CH₃ torsion in 3-methylcyclopent-2-en-1-one: the A–E splitting

The CH₃ group of 3-methylcyclopent-2-en-1-one (SMILES CC1=CC(=O)CC1) turns about its C–C bond. In cm⁻¹, on 2π-periodic functions,

H = −5.46 d²/dφ² + V, V = 534(1 − cos 3φ)/2 − 16(1 − cos 6φ)/2.

V was fitted to MP2/def2-TZVP energies along a relaxed scan, and F = 5.46 comes from the reduced moment of inertia; the rounded numbers define H.

H mixes the waves exp(imφ) only within a class of m modulo 3. Let E_A and E_E be the lowest levels for m ≡ 0 and m ≡ 1, and bound δ = E_E − E_A. All claims are about this model, not about experiment.

Bounds, including derived ones, are rounded outwards (lower ones down, upper ones up). Widths, ratios and the difference of two Ritz values come from the printed numbers.

With c = cos 3φ, V = 251 − 267c + 16c² ≥ 0. The positive function exp(bc) has local energy Hψ/ψ = V + 49.14(bc − b²(1 − c²)). At b = 1.43 that is 150.5136 − 196.7298c + 116.4864c², least at c = 0.844, so by Barta's inequality both levels are at least 67.45.

In plane waves the diagonal is 5.46m² + 259, and m is coupled to m ± 3 by −133.5 and to m ± 6 by 4. For E_E keep the 5 waves m = −5, −2, 1, 4, 7, whose diagonal entries are 395.5, 280.84, 264.46, 346.36, 526.54. The lowest eigenvector of this block is about (0.236, 0.584, 0.672, 0.375, 0.105), and gives E_E ≤ 75.96.

Since V ≥ 0 and E_E ≤ 76, on the omitted waves H − E_E is at least the diagonal matrix 5.46m² − 76, which is 273.44 at m = −8, 470 at m = 10, 584.66 at m = −11 and 846.74 at m = 13, and larger beyond. Eliminating them (a Schur complement) therefore takes at most Σₘ H_am H_mb/(5.46m² − 76) from the block, as a matrix in a and b. The corners lose 133.5²/273.44 + 4²/584.66 = 65.205 at m = −5 and 133.5²/470 + 4²/846.74 = 37.939 at m = 7; the off-diagonal entries beside them lose −1.95 and −1.14, and the diagonal loses 0.0585 at m = −2 and 0.0340 at m = 4. With 71.71 subtracted from its diagonal, the lowered block has the positive pivots 258.6, 142.2, 71.11, 37.56, 0.22. So E_E ≥ 71.71.

Keeping more waves of least |m| in each class gives:

waves | E_A | E_E | δ | width/final δ | time
1 | ≤ 259.0 | ≤ 264.5 | no bound | – | 1 ms
3 | [6, 95] | [−217, 99] | [−312, 93] | 140000 | 7 ms
5 | [72.84, 75.26] | [71.71, 75.96] | [−3.6, 3.2] | 2400 | 20 ms
7 | [73.881, 73.924] | [73.866, 73.962] | [−0.06, 0.09] | 53 | 30 ms
9 | [73.89273, 73.89303] | [73.89544, 73.89632] | [0.0024, 0.0036] | 0.42 | 50 ms
11 | [73.89279217, 73.89279276] | [73.8956233, 73.8956261] | [0.0028305, 0.0028340] | 0.0012 | 60 ms
13 | [73.892792253, 73.892792254] | [73.895623709, 73.895623712] | [0.002831455, 0.002831459] | 1.4×10⁻⁶ | 90 ms

With 1 wave the omitted floor, 49.14 at |m| = 3, is not above the rounded upper bound 259, so E_A has no Schur bound. Barta's bound misses E_A by 6.4, or 2300 times δ, and the Schur bound overtakes it with 5 waves. The two levels' brackets separate with 9 waves. The difference of two Ritz values is no bound: with 7 waves it is 0.038. For 3-methylcyclopent-2-en-1-one the splitting is 84.884 to 84.886 MHz, 0.000519 of the free rotor's value 5.46 cm⁻¹.

Changing one thing at a time:

change | waves | E_A | δ | lower end/0.002831455
CD₃ (F = 2.83) | 17 | [53.662, 53.663] | [1.599×10⁻⁵, 1.600×10⁻⁵] | 0.00565
CT₃ (F = 1.95) | 19 | [44.703, 44.704] | [3.722×10⁻⁷, 3.723×10⁻⁷] | 0.000131
cos 6φ term dropped | 13 | [77.789, 77.790] | [0.00245869, 0.00245879] | 0.868
coefficient 534 lowered to 450 | 11 | [66.968, 66.969] | [0.007315, 0.007316] | 2.58
coefficient 534 raised to 610 | 13 | [79.673, 79.674] | [0.001265, 0.001266] | 0.447

Without the term in cos 6φ H is Mathieu's operator with q = 534/49.14 ≈ 10.8669. The deep-well formula 294.84·√(2/π)·q^(3/4)·exp(−4√q) gives 0.002642, which is 1.07 times the certified 0.00245869.

Gaps and ratios use the printed bounds unless stated. Intermediate decimals and uncertified values are each rounded from full precision. The final splitting is the row with 13 waves.